Cluster expansion of a lattice gas on the chain: how to share the energy among clusters

The infinite chain has a site at every integer x, and R is the distance between two sites. Each site has an occupation n = 0 or 1, and H = Σ V nᵢnⱼ + Σ W nᵢnⱼnₖ − Σ μ nᵢ, counting each pair once, with couplings labelled by symmetry class. W acts on every image of the straight row 0, 1, 2 (1 per site).

class | R² | example | pairs per site
1 | 1 | 0 to 1 | 1
3 | 9 | 0 to 3 | 1

Bound the ground-state energy per site, E₀, for (V₁, V₃, W, μ) = (6, −3, 1, 11), (12, −1, 2, 17) and (5, −1, 1, 1).

Lower bounds given as decimals are rounded down. Gaps come from the printed bounds.

With spatial averages θ = ⟨n⟩, P = ⟨nᵢnⱼ⟩ and T = ⟨nᵢnⱼnₖ⟩, the energy per site is E = V₁P₁ + V₃P₃ + WT − μθ. If a cluster's energy ε averages to E over its symmetry images, then E₀ ≥ min ε. Equal shares divide each coefficient by the number of such terms in the cluster. Optimized shares, from a linear program, move weight between terms that are congruent under the lattice's symmetries. Consistent marginals also allow differences of congruent products that are not in H, which average to zero too. Every bound is checked exactly on all states. The clusters need not be nested, and a site's letter also stands for its value.

sites | cluster | terms in θ, P₁, P₃, T | states up to symmetry
4 | a at −1, b at 0, c at 1, d at 2 | 4, 3, 1, 2 | 10
5 | a at −1, b at 0, c at 1, d at 2, e at 3 | 5, 4, 2, 3 | 20
7 | a at −2, b at −1, c at 0, d at 1, e at 2, f at 3, g at 4 | 7, 6, 4, 5 | 72
8 | a at −3, b at −2, c at −1, d at 0, e at 1, f at 2, g at 3, k at 4 | 8, 7, 5, 6 | 136
11 | a at −4, b at −3, c at −2, d at −1, e at 0, f at 1, g at 2, k at 3, l at 4, m at 5, o at 6 | 11, 10, 8, 9 | 1056

The 4-site cluster can be checked by hand. The table below lists its states up to symmetry, with their sums of the terms in θ, P₁, P₃, T, and their energies.
For (6, −3, 1, 11), equal shares for (θ, P₁, P₃, T) are (−11/4, 2, −3, 1/2), which gives ε₁ ≥ −37/4. Adding (23/12)(a + d) − (23/12)(b + c), which averages to 0, gives ε₁′ ≥ −22/3.
For (12, −1, 2, 17), equal shares are (−17/4, 4, −1, 1), which gives ε₂ ≥ −39/4. Adding (5/4)(a + d) − (5/4)(b + c), which averages to 0, gives ε₂′ ≥ −17/2.
For (5, −1, 1, 1), equal shares are (−1/4, 5/3, −1, 1/2), which gives ε₃ ≥ −3/2. Adding (5/12)(a + d) − (5/12)(b + c), which averages to 0, gives ε₃′ ≥ −2/3.

abcd | sums of its terms | 4ε₁ | 6ε₁′ | 4ε₂ | 2ε₂′ | 12ε₃ | 6ε₃′
0000 | 0, 0, 0, 0 | 0 | 0 | 0 | 0 | 0 | 0
0001 | 1, 0, 0, 0 | −11 | −5 | −17 | −6 | −3 | 1
0010 | 1, 0, 0, 0 | −11 | −28 | −17 | −11 | −3 | −4
0011 | 2, 1, 0, 0 | −14 | −21 | −18 | −9 | 14 | 7
0101 | 2, 0, 0, 0 | −22 | −33 | −34 | −17 | −6 | −3
0110 | 2, 1, 0, 0 | −14 | −44 | −18 | −14 | 14 | 2
0111 | 3, 2, 0, 1 | −15 | −34 | −15 | −10 | 37 | 16
1001 | 2, 0, 1, 0 | −34 | −28 | −38 | −14 | −18 | −4
1011 | 3, 1, 1, 0 | −37 | −44 | −39 | −17 | −1 | 2
1111 | 4, 3, 1, 2 | −28 | −42 | −16 | −8 | 48 | 24

For (6, −3, 1, 11), take vacancies only where x ≡ 0 mod 3 (3-site cell). Its moments (θ, P₁, P₃, T) are (2/3, 1/3, 2/3, 0), so E₀ ≤ −22/3. The table gives a lowest state of each cluster under equal shares, and its lower bounds. Gaps, in brackets, are relative to the ordering energy (a uniformly random configuration’s energy minus this one’s), −37/8 + 22/3 = 65/24. Consistent marginals gain nothing over optimized shares on these clusters.

sites | lowest state | equal | optimized
4 | 1011 | −37/4 (71%) | −22/3
5 | 11011 | −44/5 (54%) | −22/3
7 | 1011011 | −227/28 (29%) | −22/3
8 | 11011011 | −1131/140 (28%) | −22/3
11 | 11011011011 | −157/20 (19%) | −22/3

So E₀ = −22/3. On 4 sites equal shares pick 1011, which, averaged over the cluster's symmetries, gives ⟨b⟩ = 1/2 but ⟨a⟩ = 1, although these are congruent.

For (12, −1, 2, 17), take particles only where x ≡ 0 mod 2 (2-site cell). Its moments are (1/2, 0, 0, 0), so E₀ ≤ −17/2. Gaps, in brackets, are relative to the ordering energy, −11/2 + 17/2 = 3. Consistent marginals gain nothing over optimized shares on these clusters.

sites | lowest state | equal | optimized
4 | 1011 | −39/4 (42%) | −17/2
5 | 10101 | −51/5 (57%) | −17/2
7 | 1010101 | −68/7 (40%) | −17/2
8 | 10101101 | −9.311 (27%) | −17/2
11 | 10101010101 | −102/11 (26%) | −17/2

So E₀ = −17/2.

For (5, −1, 1, 1), take particles only where x ≡ 0 mod 3 (3-site cell). Its moments are (1/3, 0, 1/3, 0), so E₀ ≤ −2/3. Gaps, in brackets, are relative to the ordering energy, 5/8 + 2/3 = 31/24. Consistent marginals gain nothing over optimized shares on these clusters.

sites | lowest state | equal | optimized
4 | 1001 | −3/2 (65%) | −2/3
5 | 01001 | −9/10 (18%) | −2/3
7 | 1001001 | −13/14 (20%) | −2/3
8 | 01001001 | −31/40 (8.4%) | −2/3
11 | 01001001001 | −65/88 (5.6%) | −2/3

So E₀ = −2/3.

The linear programs for the two largest clusters took 0.07 s on 8 sites and 0.8 s on 11 sites.